Temple's inequality by Wick ordering in three dimensions

(a) A particle in three dimensions has H = −∇² + V with V = y⁴/10 + z⁴/5 + x² + xy + 4y² − yz/5 + z² (ħ²/2m = 1). E₀ is its lowest energy. Enclose E₀ from the mean and variance of H in a Gaussian.
(b) As in (a), with V = y⁴/10 + z⁴/5 + x² + xy + 4y² − 2yz + z².

Bounds are rounded outwards (lower ones down, upper ones up), and energy variances are rounded up. Gaps and percentages come from the rounded numbers as printed.

(a) The ground state is unchanged by every reversal of coordinates that keeps V; let E₁ be the next such level. With V₀ = 16x²/25 + 81y²/25 + z²,
  V − V₀ = (1/10)(y² − 5z²/4 + 1/20)² + (7/160)(z² + 1/7)² + (1/4)(yz − 2/5)² + (9/25)(x + 25y/18)² + y²/18 − 36/875
V₀'s first such excited state is the one that grows as x² times its Gaussian, at 4/5 + 9/5 + 1 + 8/5 + 8/5 = 34/5, so E₁ ≥ 34/5 − 36/875 > 67/10 = ρ. If E₁ ≥ ρ, then (H − E₀)(H − ρ) ≥ 0, so a state of mean energy η < ρ and variance σ² gives Temple's bounds η − σ²/(ρ − η) ≤ E₀ ≤ η.

If a Gaussian φ² gives x the variance α, the Wick powers :x²: = x² − α, :x³: = x³ − 3αx and :x⁴: = x⁴ − 6αx² + 3α² are orthogonal, with ⟨(:xⁿ:)²⟩ = n!αⁿ. Mixed powers are their products. In them, the constant term of Hφ/φ is η and the rest gives σ².

Take φ = e^(−x²/2 − y² − z²/2), with variances (1/2, 1/4, 1/2). Then
  Hφ/φ = y⁴/10 + z⁴/5 + xy − yz/5 + 4
    = (1/10):y⁴: + (1/5):z⁴: + :xy: + (3/20):y²: − (1/5):yz: + (3/5):z²: + 667/160
  σ² = (1/10)²(3/32) + (1/5)²(3/2) + (1/8) + (3/20)²(1/8) + (1/5)²(1/8) + (3/5)²(1/2) ≤ 0.374
with 48% of that from :z²:. So η = 667/160 and E₀ ≥ 667/160 − 0.374/(67/10 − 667/160) > 4.020.

Take φ = e^(−x²/2 − y² − 3z²/5), with variances (1/2, 1/4, 5/12). Then
  Hφ/φ = y⁴/10 + z⁴/5 + xy − yz/5 − 11z²/25 + 21/5
    = (1/10):y⁴: + (1/5):z⁴: + :xy: + (3/20):y²: − (1/5):yz: + (3/50):z²: + 1987/480
  σ² = (1/10)²(3/32) + (1/5)²(625/864) + (1/8) + (3/20)²(1/8) + (1/5)²(5/48) + (3/50)²(25/72) ≤ 0.164
with 76% of that from :xy:. So η = 1987/480 and E₀ ≥ 1987/480 − 0.164/(67/10 − 1987/480) > 4.075.

So 4.075 ≤ E₀ ≤ 4.140, a gap of 1.6% of the zero-point energy. Numerically (uncertified) E₀ ≈ 4.1154. On the same scale the lower bounds 4.020 and 4.075 miss it by 2.3% and 0.98%, and the upper bounds 4.169 and 4.140 by 1.3% and 0.60%.

(b) With V₀ = 16x²/25 + 49y²/25 + 16z²/25,
  V − V₀ = (1/10)(y² − 5z²/4 + 1/5)² + (7/160)(z² − 36/35)² + (1/4)(yz − 1)² + (9/25)(x + 25y/18)² + (47/36)(y − 27z/47)² + 13z²/188 − 1051/3500
V₀'s first such excited state is the one that grows as x² times its Gaussian, at 4/5 + 7/5 + 4/5 + 8/5 + 8/5 = 31/5, so E₁ ≥ 31/5 − 1051/3500 > 29/5 = ρ.

Take φ = e^(−x²/2 − y² − z²/2), with variances (1/2, 1/4, 1/2). Then
  Hφ/φ = y⁴/10 + z⁴/5 + xy − 2yz + 4
    = (1/10):y⁴: + (1/5):z⁴: + :xy: + (3/20):y²: − 2:yz: + (3/5):z²: + 667/160
  σ² = (1/10)²(3/32) + (1/5)²(3/2) + (1/8) + (3/20)²(1/8) + 2²(1/8) + (3/5)²(1/2) ≤ 0.869
with 58% of that from :yz:. So η = 667/160 and E₀ ≥ 667/160 − 0.869/(29/5 − 667/160) > 3.63.

Take φ = e^(−x²/2 − y² − 2z²/3), with variances (1/2, 1/4, 3/8). Then
  Hφ/φ = y⁴/10 + z⁴/5 + xy − 2yz − 7z²/9 + 13/3
    = (1/10):y⁴: + (1/5):z⁴: + :xy: + (3/20):y²: − 2:yz: − (59/180):z²: + 3979/960
  σ² = (1/10)²(3/32) + (1/5)²(243/512) + (1/8) + (3/20)²(1/8) + 2²(3/32) + (59/180)²(9/32) ≤ 0.553
with 68% of that from :yz:. So η = 3979/960 and E₀ ≥ 3979/960 − 0.553/(29/5 − 3979/960) > 3.81.

So 3.81 ≤ E₀ ≤ 4.15, a gap of 8.4% of the zero-point energy. Numerically (uncertified) E₀ ≈ 4.048. On the same scale the lower bounds 3.63 and 3.81 miss it by 10% and 5.9%, and the upper bounds 4.17 and 4.15 by 3.0% and 2.5%.